A band-filling lower bound for the Hubbard model on the chain at n = 1/3

Spin-½ electrons move on an infinite one-dimensional lattice. The bonds are j–(j+1). Each site has two bonds.

  H = −Σ_bonds t T_ij + Σ_sites U d_i,

with T_ij = Σ_σ (c†_iσ c_jσ + h.c.), n_i = n_i↑ + n_i↓ and d_i = n_i↑ n_i↓. Here t = 1 and U = 2. There are n = 1/3 electrons per site, and e is the ground-state energy per site. How well does Pauli's principle for the Hubbard operators bound e?

Bounds are rounded outwards (lower ones down, upper ones up). Gaps and percentages come from the printed numbers.

All sites are equivalent, so a ground state averaged over lattice symmetries and spin rotations has ⟨n_iσ⟩ = 1/6. Split c_σ into ξ_σ = c_σ(1 − n_−σ) and η_σ = c_σ n_−σ. Their mean anticommutators are 5/6 and 1/6, with no cross term. On a site Σ_σ η†η = 2d and ξ†η = 0, so for any μ and λ, H − μN is a quadratic form in (ξ, η). Each level ε of the hopping matrix gives it the block [[ε − μ, ε − λ], [ε − λ, ε − μ + 1]]. Since 0 ≤ A†A ≤ {A, A†} for any sum A of these operators, the matching block of occupations lies between 0 and diag(5/6, 1/6). Its least energy f is the sum of the negative eigenvalues of that diagonal matrix times the form's block. They solve E² − τE + D = 0, with τ the product's trace and D its determinant. With both spins,
  e ≥ (1/3)μ + 2 avg f(ε),
where avg is the mean over the levels.

The band is ε = −2 cos k. Let w sum the products of t over the walks of j steps from the origin to each site. By j:
    1: 1 on (−1), (1). Σw² = 2.
    2: 2 on (0); 1 on (−2), (2). Σw² = 6.
    3: 3 on (−1), (1); 1 on (−3), (3). Σw² = 20.
    4: 6 on (0); 4 on (−2), (2); 1 on (−4), (4). Σw² = 70.
    5: 10 on (−1), (1); 5 on (−3), (3); 1 on (−5), (5). Σw² = 252.
    6: 20 on (0); 15 on (−2), (2); 6 on (−4), (4); 1 on (−6), (6). Σw² = 924.
The moment M_j = avg ε^j is (−1)^j w at the start, and M_2j = Σw². So M_2 = 2, M_4 = 6, M_6 = 20 and M_8 = 70, and odd ones vanish.

A site's |t| add up to 2, so x = ε/2 lies in [−1, 1], and any polynomial p(x) ≤ f there gives a bound. It suffices that p ≤ 0, p ≤ τ and p² − τp + D ≥ 0, which exact root isolation confirms. The mean of x^j is M_j/2^j.
  μ = −2, λ = −2: τ = ε + 13/6, D = (5/36)ε + 5/18, p = −0.001, and −2/3 + 2(−0.001) gives e ≥ −0.6687.
  μ = −1.6, λ = −1.9: τ = ε + 53/30, D = (1/18)ε + 11/144, p = −0.199x⁶ + 0.298x⁵ + 0.005x⁴ − 0.14x³ + 0.022x² + 0.016x − 0.004, and −8/15 + 2(−0.004 + 0.022 × 0.5 + 0.005 × 0.375 − 0.199 × 0.3125) gives e ≥ −0.6400.
For the last, with each entry rounded from its exact value:
ε | τ | D | roots | f | p
−2 | −0.233 | −0.035 | −0.337, 0.103 | −0.337 | −0.350
−1.5 | 0.267 | −0.007 | −0.024, 0.291 | −0.024 | −0.049
−1 | 0.767 | 0.021 | 0.028, 0.738 | 0 | −0.001
−0.5 | 1.267 | 0.049 | 0.040, 1.227 | 0 | −0.005
0 | 1.767 | 0.076 | 0.044, 1.722 | 0 | −0.004
0.5 | 2.267 | 0.104 | 0.047, 2.220 | 0 | −0.001
1 | 2.767 | 0.132 | 0.049, 2.718 | 0 | −0.001
1.5 | 3.267 | 0.160 | 0.050, 3.217 | 0 | −0.002
2 | 3.767 | 0.188 | 0.050, 3.716 | 0 | −0.002

Upper bounds come from trial states. Uncorrelated sites, filled at random so as to minimize just the on-site terms, have energy 0. A Hartree–Fock state with no appreciable local spins and about equal densities on all sites gives e ≤ −0.5810. Matrix-product states of bond dimension 16, 40 and 100 give e ≤ −0.5991, −0.6002 and −0.6004. A gap is the distance from a lower bound to −0.6004, relative to the energy 0.6004 gained over the uncorrelated sites.

Higher degrees use longer walks:
highest degree allowed | μ | λ | lower bound | gap | seconds
2 | −2 | −2 | −0.6687 | 11% | 0.2
4 | −1.6 | −2 | −0.6681 | 11% | 0.1
6 | −1.6 | −1.9 | −0.6400 | 6.6% | 0.2
8 | −1.7 | −1.9 | −0.6341 | 5.6% | 0.2
12 | −1.66 | −1.87 | −0.6295 | 4.8% | 0.2
16 | −1.65 | −1.86 | −0.6282 | 4.6% | 0.4
24 | −1.65 | −1.85 | −0.6273 | 4.5% | 0.6

Bounding the two parts of H separately gives −0.6382 for the free band (at degree 24) and 0 for the on-site term, a gap of 6.3%. The table's last row closes 29% of that. With λ = μ, so that no multiple of ξ†η = 0 is added to H − μ Σ c†c, degree 24 gives −0.6331 in place of −0.6273.

Anderson's bound instead spreads one cell of H − μN over equivalent terms of an operator h on the sites 0 1 2 3 4 5, numbered from 1, and takes its lowest level over all particle numbers. The best weights, at μ = −1.46, round to
  h = −0.17(T_12 + T_56)/2 − 0.5(T_23 + T_45)/2 − 0.33 T_34 + 0.07(d_1 + d_6)/2 + 0.67(d_2 + d_5)/2 + 1.26(d_3 + d_4)/2 + 0.06(n_1 + n_6)/2 + 0.49(n_2 + n_5)/2 + 0.91(n_3 + n_4)/2.
With 0, 1, 2, … electrons the lowest levels are about 0.00, −0.096, −0.144, −0.141, −0.125, −0.04, 0.06, 0.33, 0.70, 1.39, 2.16, 3.44, 4.92. The proved minimum gives e ≥ −0.1438 − 1.46 × 1/3 ≥ −0.6305.
Below, n varies, and new upper bounds are from mean-field states.
n | separate parts | degree 24 | cluster | upper bound
1/4 | −0.4885 | −0.4849 | −0.4833 | −0.4559
1/3 | −0.6382 | −0.6273 | −0.6305 | −0.6004
1/2 | −0.9026 | −0.8538 | −0.8395 | −0.7753
3/4 | −1.1792 | −1.0041 | −0.9925 | −0.8950
1 | −1.2764 | −0.9029 | −0.9017 | −0.7825
The cluster beats the degree-24 bound at n = 1/4, 1/2, 3/4 and 1.

Result: −0.6273 ≤ e ≤ −0.6004, a gap of 4.5%. The lower bound comes from band filling at degree 24, by a separate certificate that is not shown. The best mean-field energy found, −0.5810, is too high by 0.0194 to 0.0463.